How low can the lattice energy of rigid-ion Zn₂GeS₄ be, over all crystal structures?

Ions are modelled as classical hard spheres with central point charges: Zn²⁺ of radius 0.6 Å, Ge⁴⁺ of radius 0.5 Å and S²⁻ of radius 1.85 Å. Two ions that don't overlap have the energy Z_i Z_j/r, with r in Å, so the unit is e²/(4πε₀ Å), about 14.4 eV. The radii only define a model, which needn't reproduce a real compound. Bound E₀, the infimum of the Ewald energy per formula unit over all periodic arrangements with the composition Zn₂GeS₄, at any density and with any cell.

Bounds are rounded outwards (lower ones down, upper ones up), and the separate crystals' energies up. Gaps come from the printed bounds, as does the final percentage saved, which is rounded up.

Onsager spreads each charge over its ion's surface. By Newton's theorem no pair energy changes, and the total with the self-energies Z²/(2R) is a nonnegative field energy. So E₀ ≥ −(8/0.6 + 16/0.5 + 16/1.85)/2 ≈ −(13.3333 + 32 + 8.6486)/2 ≥ −27.0. Shells of like sign may overlap, since that only lowers their repulsion. So the cations' shells can grow by δ if the anions' shrink by δ. The best δ solves 8/(0.6 + δ)² + 16/(0.5 + δ)² = 16/(1.85 − δ)², and δ = 0.78 gives E₀ ≥ −(8/1.38 + 16/1.28 + 16/1.07)/2 ≈ −(5.7971 + 12.5 + 14.9533)/2 ≥ −16.63.

The contact distances are Zn–Zn 1.2, Zn–Ge 1.1, Zn–S 2.45, Ge–Ge 1, Ge–S 2.35, S–S 3.7, and the radius ratios are 0.32 and 0.27. Each structure type (or its antitype) below has its free parameters tuned within a range and is shrunk until ions touch. Only the nearest shells are listed.
type | S around Zn | S around Ge | touching, to 0.5% | volume (Å³) | E, at most
spinel | 6 at 2.65, 2 at 4.59 | 4 at 2.35, 12 at 4.44 | Ge–S, S–S | 152 | −12.852
K₂NiF₄ (c/a = 2.8) | 1 at 2.45, 4 at 3.47 | 6 at 2.61–2.62, 16 at 5.86 | Zn–S, S–S | 202 | −11.897
The first is Fd-3m (origin choice 1) with a = 10.68, Ge at (0, 0, 0), Zn at (5/8, 5/8, 5/8), S at (0.377, 0.377, 0.377). Separate crystals, 2 ZnS (wurtzite type, −2.683 each) + GeS₂ (ideal cristobalite type, −7.580), give −12.946, which is lower.
The spinel type lies 3.778 above the better smearing bound. No shells overlap in it, so all of that is field energy.

More generally, replace each pair energy by a smooth h_ij(r) that is no larger beyond contact. If the matrix of Fourier transforms ĥ_ij(k) is positive semidefinite, the sum of h over all pairs and self-pairs is a sum of squares over k, so E₀ ≥ −[2h_ZnZn(0) + h_GeGe(0) + 4h_SS(0)]/2. A semidefinite program takes h_ij as a Gaussian-smoothed pair energy plus a polynomial in r² times a Gaussian, and interval arithmetic verifies it. Its dual is the relaxed optimum, a set of neighbour shells (uncertified, and counted only above 0.02 neighbours) that no crystal need have. Gaps are relative to the best lattice energy found.
method | S touching Zn | S touching Ge | h_ZnZn(0), h_GeGe(0), h_SS(0) | lower bound | gap | seconds (per Gaussian width)
ionic radii | – | – | 6.667, 32.000, 2.162 | −27.0 | 109% | –
shifted radii | – | – | 2.899, 12.500, 3.738 | −16.63 | 28% | –
degree 3 | 3.66 | 7.45 | 2.134, 9.018, 3.735 | −14.12 | 9.1% | 0.6
degree 7 | 3.3 | 6.67 | 2.1124, 8.9115, 3.5741 | −13.717 | 6.0% | 0.9
degree 15 | 3.27 | 6.59 | 2.115, 8.924, 3.555 | −13.687 | 5.7% | 1.6
Degree 23 gave no better verified bound. So −13.687 ≤ E₀ ≤ −12.946.

nearest shells | relaxed optimum | spinel type
Zn around Zn | 5.85 at 4.28, 0.46 at 5.20 | 6 at 3.78, 12 at 6.54
Ge around Zn | 2.41 at 4.19, 1.26 at 5.09 | 6 at 4.43, 8 at 6.94
S around Zn | 3.27 at 2.45, 10.7 at 4.78 | 6 at 2.65, 2 at 4.59
Ge around Ge | 8.3 at 4.10, 2.47 at 4.98 | 4 at 4.63, 12 at 7.55
S around Ge | 6.59 at 2.35, 23 at 4.68 | 4 at 2.35, 12 at 4.44
S around S | 12.8 at 3.70, 11.2 at 5.64 | 3 at 3.72, 6 at 3.78
Without the hard cores between like charges, the bound falls to −14.85, and the optimum has S–S pairs at 2.82.

So forming Zn₂GeS₄ from the separate crystals above can save at most 5.8% of their lattice energy.